Which excitation classes a density-matrix bound needs: carbonyl cyanide (C₃N₂O), (6e, 6o)

The model geometry is planar C2v, with these bond lengths in Å: C1–N1, C3–N2 1.14; C1–C2, C2–C3 1.46; C2–O 1.19. Angles: N1–C1–C2 180°, C2–C3–N2 180°, C3–C2–C1 108°. H is the Coulomb Hamiltonian of 6 electrons in the 6 natural orbitals of a ¹A₁ CASSCF/cc-pVDZ solution, with 17 inner orbitals (10 a₁, 7 b₂) kept full. This finite model is defined by its integrals in double precision, and its lower bounds say nothing about the continuum.

Orbitals (C2v labels; main atomic weights):
1 (b₁): π(C–N, C–C, C–O); C1/C3 2p 42%, N 2p 30%
2 (a₂): π(C–N); N 2p 52%, C1/C3 2p 48%
3 (b₁): π(C2–O); O 2p 52%, C2 2p 22%
4 (b₁): π*(C2–O); C2 2p 32%, O 2p 31%, N 2p 27%
5 (a₂): π*(C–N); C1/C3 2p 52%, N 2p 48%
6 (b₁): π*(C–N, C–C, C–O); C1/C3 2p 40%, N 2p 25%, C2 2p 25%

The determinant Φ with occupations |222000⟩ lies at −297.3237 hartree. E is H's lowest singlet eigenvalue, in millihartree (mEh) from there, and −E will be called the correlation energy. If operators are sorted by whether each index is filled or empty in Φ, which classes tighten the lower bound?

Energy bounds are rounded outwards (lower ones down, upper ones up). The gaps and percentages that follow come from the printed numbers.

⟨H⟩ is linear in the one- and two-electron density matrices (the moments), so its minimum under conditions that every state obeys is a lower bound, here certified in interval arithmetic. The minimizing moments are called the optimum. With annihilators a, occupations n = a†a and their total N, ⟨B†B⟩ ≥ 0 for any linear combination B of monomials aa (D), a†a† (Q) or a†a (G). For aaa (T1) or a†aa (T2), the three-electron terms cancel in ⟨B†B + BB†⟩ ≥ 0. The moments are spin-invariant, and obey the sum rules ⟨X(N − 6)⟩ = ⟨XS_z⟩ = 0 for X = 1 or a†a.

Full CI (95 ¹A₁ functions) gives a state Ψ with the leading weights |222000⟩ 0.894, |220200⟩ 0.027, |121101⟩ 0.011, |112110⟩ 0.011, |112011⟩ 0.0091, |202020⟩ 0.0074 and occupations 1.946, 1.934, 1.902, 0.111, 0.061, 0.045. Ψ proves E ≤ −96.3420 and is numerically exact, so a lower bound's gap to that is its own slack. DQG gives E ≥ −98.53 in 0.04 s, a gap of 2.188 mEh, or 2.3% of the correlation energy.

Write o for an annihilator on the filled orbitals 1, 2 and 3, and v for one on the empty 4, 5 and 6. The column Φ has ⟨B†B⟩, or ⟨B†B + BB†⟩, in Φ for a monomial B on distinct spin orbitals. Moments are uncertified. Barring one class of monomials from the B of DQG gives:
class | monomials | Φ | E ≥ without it | factor on the gap
oo (D) | C(6,2) = 15 | 1 | −99.69 | ×1.53
ov (D) | 6×6 = 36 | 0 | −99.59 | ×1.48
vv (D) | C(6,2) = 15 | 0 | −100.07 | ×1.70
o†o† (Q) | C(6,2) = 15 | 0 | −99.01 | ×1.22
o†v† (Q) | 6×6 = 36 | 0 | −98.95 | ×1.19
v†v† (Q) | C(6,2) = 15 | 1 | −98.89 | ×1.16
o†o (G) | 6×6 = 36 | 0 | −109.51 | ×6.02
o†v (G) | 6×6 = 36 | 0 | −142.4 | ×21.1
v†o (G) | 6×6 = 36 | 1 | −142.1 | ×20.9
v†v (G) | 6×6 = 36 | 0 | −110.09 | ×6.28

Without vv, the optimum violates D, for example on orbitals 1 [π(C–N, C–C, C–O)] and 6 [π*(C–N, C–C, C–O)]. Take B₁ = a₁↓a₁↑ and B₂ = a₆↓a₆↑.
rounded mean of | Ψ | optimum
B₁†B₁ = n₁↑n₁↓ | 0.955 | 0.957
B₂†B₂ = n₆↑n₆↓ | 0.006 | 0.001
B₁†B₂ = a†₁↑a†₁↓a₆↓a₆↑ | −0.040 | −0.067
In the last column the cross term's size exceeds the Cauchy–Schwarz limit √(0.957×0.001) = 0.031. For B = B₁ + 10B₂, ⟨B†B⟩ = 0.957 + 100×0.001 − 20×0.067 = −0.283, against 0.755 in Ψ.

Without o†o†, the optimum violates Q, for example on orbitals 2 [π(C–N)], 3 [π(C2–O)] and 4 [π*(C2–O)]. Take B₁ = a†₄↑a†₄↓, B₂ = a†₃↑a†₃↓ and B₃ = a†₂↑a†₂↓.
rounded mean of | Ψ | optimum
B₁†B₁ = (1−n₄↑)(1−n₄↓) = 1 − n₄↑ − n₄↓ + n₄↑n₄↓ | 0.926 | 0.925
B₂†B₂ = (1−n₃↑)(1−n₃↓) = 1 − n₃↑ − n₃↓ + n₃↑n₃↓ | 0.036 | 0.032
B₃†B₃ = (1−n₂↑)(1−n₂↓) = 1 − n₂↑ − n₂↓ + n₂↑n₂↓ | 0.017 | 0.010
B₁†B₂ = a₄↓a₄↑a†₃↑a†₃↓ = a†₃↑a†₃↓a₄↓a₄↑ | −0.163 | −0.180
B₁†B₃ = a₄↓a₄↑a†₂↑a†₂↓ = a†₂↑a†₂↓a₄↓a₄↑ | −0.050 | −0.064
B₂†B₃ = a₃↓a₃↑a†₂↑a†₂↓ = a†₂↑a†₂↓a₃↓a₃↑ | 0.008 | 0.000
For B = B₁ + 4B₂ + 3B₃, the last column gives ⟨B†B⟩ = 0.925 + 16×0.032 + 9×0.010 − 8×0.180 − 6×0.064 + 24×0.000 = −0.297, against 0.243 in Ψ.

Without o†v, the optimum violates G, for example on orbitals 1 [π(C–N, C–C, C–O)], 2 [π(C–N)], 3 [π(C2–O)], 4 [π*(C2–O)], 5 [π*(C–N)] and 6 [π*(C–N, C–C, C–O)]. Take B₁ = a†₄↑a₁↑, B₂ = a†₂↑a₅↑ and B₃ = a†₃↑a₆↑.
rounded mean of | Ψ | optimum
B₁†B₁ = n₁↑(1−n₄↑) = n₁↑ − n₁↑n₄↑ | 0.930 | 0.947
B₂†B₂ = (1−n₂↑)n₅↑ = n₅↑ − n₂↑n₅↑ | 0.017 | 0.047
B₃†B₃ = (1−n₃↑)n₆↑ = n₆↑ − n₃↑n₆↑ | 0.010 | 0.046
B₁†B₂ = a†₁↑a₄↑a†₂↑a₅↑ = a†₁↑a†₂↑a₅↑a₄↑ | −0.009 | −0.210
B₁†B₃ = a†₁↑a₄↑a†₃↑a₆↑ = a†₁↑a†₃↑a₆↑a₄↑ | 0.015 | 0.208
B₂†B₃ = a†₅↑a₂↑a†₃↑a₆↑ = −a†₃↑a†₅↑a₆↑a₂↑ | −0.006 | 0.000
For B = B₁ + 2B₂ − 2B₃, the last column gives ⟨B†B⟩ = 0.947 + 4×0.047 + 4×0.046 − 4×0.210 − 4×0.208 − 8×0.000 = −0.353, against 0.990 in Ψ.

Now add one three-index class to DQG. An eigenvalue is the least value of a condition's mean square over B with coefficients of norm 1, here at the DQG optimum (– if above −10⁻⁵).
class | monomials | Φ | eigenvalue | E ≥ | gap closed
ooo (T1) | C(6,3) = 20 | 1 | – | −98.53 | 0%
oov (T1) | C(6,2)×6 = 90 | 0 | −0.0038 | −97.719 | 37%
ovv (T1) | 6×C(6,2) = 90 | 0 | −0.0042 | −97.786 | 34%
vvv (T1) | C(6,3) = 20 | 1 | – | −98.53 | 0%
o†oo (T2) | 6×C(6,2) = 90 | 0 | −0.0023 | −98.52 | 0.5%
o†ov (T2) | 6×6×6 = 216 | 0 | −0.0061 | −97.906 | 29%
o†vv (T2) | 6×C(6,2) = 90 | 1 | – | −98.53 | 0%
v†oo (T2) | 6×C(6,2) = 90 | 1 | – | −98.53 | 0%
v†ov (T2) | 6×6×6 = 216 | 0 | −0.0040 | −97.766 | 35%
v†vv (T2) | 6×C(6,2) = 90 | 0 | −0.0017 | −98.48 | 2.3%

Within oov, the DQG optimum violates T1, for example on orbitals 1 [π(C–N, C–C, C–O)], 2 [π(C–N)], 3 [π(C2–O)] and 5 [π*(C–N)]. Take B₁ = a₅↑a₃↑a₂↑ and B₂ = a₅↑a₂↑a₁↑ (braces are anticommutators).
rounded mean of | Ψ | DQG
{B₁†, B₁} = n₂↑n₃↑n₅↑ + (1−n₂↑)(1−n₃↑)(1−n₅↑) = 1 − n₂↑ − n₃↑ − n₅↑ + n₂↑n₃↑ + n₂↑n₅↑ + n₃↑n₅↑ | 0.0092 | 0.0051
{B₂†, B₂} = n₁↑n₂↑n₅↑ + (1−n₁↑)(1−n₂↑)(1−n₅↑) | 0.0044 | 0.0017
{B₁†, B₂} = −[n₂↑n₅↑ − (1−n₂↑)(1−n₅↑)]a†₃↑a₁↑ = (1 − n₂↑ − n₅↑)a†₃↑a₁↑ | −0.0062 | −0.0054
In the last column the cross term's size exceeds the Cauchy–Schwarz limit √(0.0051×0.0017) = 0.0029. For B = B₁ + B₂, ⟨B†B + BB†⟩ = 0.0051 + 0.0017 − 2×0.0054 = −0.0040, against 0.0012 in Ψ. Alone, this 2×2 block gives E ≥ −98.42, closing 5.0% of the gap.

Two classes in the same B also bring their cross terms. The best six of the 21 pairs within T1 or T2:
pair | their separate shares | E ≥ | gap closed
oov with ovv | 37% and 34% | −97.226 | 60%
o†ov with v†ov | 29% and 35% | −97.295 | 56%
o†vv with v†ov | 0% and 35% | −97.302 | 56%
oov with vvv | 37% and 0% | −97.336 | 55%
o†ov with v†vv | 29% and 2.3% | −97.410 | 51%
o†oo with v†ov | 0.5% and 35% | −97.426 | 50%

Across oov and ovv, the DQG optimum violates T1, for example on orbitals 1 [π(C–N, C–C, C–O)], 2 [π(C–N)], 3 [π(C2–O)], 5 [π*(C–N)] and 6 [π*(C–N, C–C, C–O)]. Take B₁ = a₅↑a₃↓a₁↑, B₂ = a₅↑a₁↓a₁↑, B₃ = a₅↑a₂↓a₂↑ and B₄ = a₆↑a₅↑a₁↓.
rounded mean of | Ψ | DQG
{B₁†, B₁} = n₁↑n₃↓n₅↑ + (1−n₁↑)(1−n₃↓)(1−n₅↑) = 1 − n₁↑ − n₃↓ − n₅↑ + n₁↑n₃↓ + n₁↑n₅↑ + n₃↓n₅↑ | 0.02333 | 0.01745
{B₂†, B₂} = n₁↑n₁↓n₅↑ + (1−n₁↑)(1−n₁↓)(1−n₅↑) | 0.01875 | 0.01705
{B₃†, B₃} = n₂↑n₂↓n₅↑ + (1−n₂↑)(1−n₂↓)(1−n₅↑) | 0.01460 | 0.01230
{B₄†, B₄} = n₁↓n₅↑n₆↑ + (1−n₁↓)(1−n₅↑)(1−n₆↑) | 0.00855 | 0.00515
{B₁†, B₂} = [n₁↑n₅↑ − (1−n₁↑)(1−n₅↑)]a†₃↓a₁↓ = −(1 − n₁↑ − n₅↑)a†₃↓a₁↓ | 0.00479 | 0.00313
{B₁†, B₃} = [n₅↑ + (1−n₅↑)]a†₁↑a†₃↓a₂↓a₂↑ = a†₁↑a†₃↓a₂↓a₂↑ | −0.00621 | −0.00487
{B₁†, B₄} = −[n₅↑ + (1−n₅↑)]a†₁↑a†₃↓a₆↑a₁↓ = −a†₁↑a†₃↓a₆↑a₁↓ | −0.00043 | −0.00008
{B₂†, B₃} = [n₅↑ + (1−n₅↑)]a†₁↑a†₁↓a₂↓a₂↑ = a†₁↑a†₁↓a₂↓a₂↑ | 0.01072 | 0.01260
{B₂†, B₄} = [n₁↓n₅↑ − (1−n₁↓)(1−n₅↑)]a†₁↑a₆↑ = −(1 − n₁↓ − n₅↑)a†₁↑a₆↑ | 0.00006 | 0.00036
{B₃†, B₄} = −[n₅↑ + (1−n₅↑)]a†₂↑a†₂↓a₆↑a₁↓ = −a†₂↑a†₂↓a₆↑a₁↓ | 0.00021 | −0.00076
For B = 2B₁ − 4B₂ + 5B₃ + B₄, the last column gives ⟨B†B + BB†⟩ = 4×0.01745 + 16×0.01705 + 25×0.01230 + 0.00515 − 16×0.00313 − 20×0.00487 − 4×0.00008 − 40×0.01260 − 8×0.00036 − 10×0.00076 = −0.00703, against 0.13713 in Ψ. Alone, this 4×4 block gains next to nothing.

Across o†vv and v†ov, the DQG optimum violates T2, for example on orbitals 1 [π(C–N, C–C, C–O)], 2 [π(C–N)], 3 [π(C2–O)], 4 [π*(C2–O)], 5 [π*(C–N)] and 6 [π*(C–N, C–C, C–O)]. Take B₁ = a†₃↓a₆↑a₄↑, B₂ = a†₄↓a₆↑a₃↑, B₃ = a†₄↓a₄↑a₁↑ and B₄ = a†₄↓a₅↑a₂↑, with {B₁†, B₄} = 0.
rounded mean of | Ψ | DQG
{B₁†, B₁} = (1−n₃↓)n₄↑n₆↑ + n₃↓(1−n₄↑)(1−n₆↑) = n₃↓ − n₃↓n₄↑ − n₃↓n₆↑ + n₄↑n₆↑ | 0.9195 | 0.9188
{B₂†, B₂} = n₃↑(1−n₄↓)n₆↑ + (1−n₃↑)n₄↓(1−n₆↑) | 0.0396 | 0.0448
{B₃†, B₃} = n₁↑n₄↑(1−n₄↓) + (1−n₁↑)(1−n₄↑)n₄↓ | 0.0160 | 0.0118
{B₄†, B₄} = n₂↑(1−n₄↓)n₅↑ + (1−n₂↑)n₄↓(1−n₅↑) | 0.0141 | 0.0107
{B₁†, B₂} = −[n₆↑ + (1−n₆↑)]a†₄↑a†₄↓a₃↓a₃↑ = −a†₄↑a†₄↓a₃↓a₃↑ | 0.1626 | 0.1766
{B₁†, B₃} = −[n₄↑ + (1−n₄↑)]a†₄↓a†₆↑a₃↓a₁↑ = −a†₄↓a†₆↑a₃↓a₁↑ | 0.0433 | 0.0323
{B₂†, B₃} = [(1−n₄↓) + n₄↓]a†₃↑a†₆↑a₄↑a₁↑ = a†₃↑a†₆↑a₄↑a₁↑ | 0.0104 | 0.0095
{B₂†, B₄} = [(1−n₄↓) + n₄↓]a†₃↑a†₆↑a₅↑a₂↑ = a†₃↑a†₆↑a₅↑a₂↑ | 0.0055 | 0.0059
{B₃†, B₄} = [(1−n₄↓) + n₄↓]a†₁↑a†₄↑a₅↑a₂↑ = a†₁↑a†₄↑a₅↑a₂↑ | −0.0088 | −0.0086
For B = B₁ − 5B₂ + 6B₃ + 7B₄, the last column gives ⟨B†B + BB†⟩ = 0.9188 + 25×0.0448 + 36×0.0118 + 49×0.0107 − 10×0.1766 + 12×0.0323 − 60×0.0095 − 70×0.0059 − 84×0.0086 = −0.0959, against 0.3218 in Ψ. Alone, this 4×4 block gives E ≥ −98.48, closing 2.3% of the gap.

From the best pair, classes are added according to the eigenvalue that they expose at the last optimum.
added | eigenvalue | spin-adapted operators | E ≥ | gap over −E | DQG gap closed | seconds
oov, ovv | −0.0045 | 72 | −97.226 | 0.92% | 60% | 0.07
ooo | −0.0016 | 81 | −96.784 | 0.46% | 80% | 0.07
vvv | −0.00023 | 90 | −96.638 | 0.31% | 86% | 0.08
o†vv, v†ov | −0.00016 | 207 | −96.613 | 0.28% | 88% | 0.1
o†oo | −0.00014 | 243 | −96.584 | 0.25% | 89% | 0.1
o†ov | −0.00021 | 324 | −96.5124 | 0.18% | 92% | 0.3
v†vv | −0.00011 | 360 | −96.4303 | 0.092% | 96% | 0.3
v†oo | −0.00006 | 396 | −96.3619 | 0.021% | 99.1% | 0.4

With 18% of the operators, oov and ovv bring 60% of what all of T1 and T2 bring.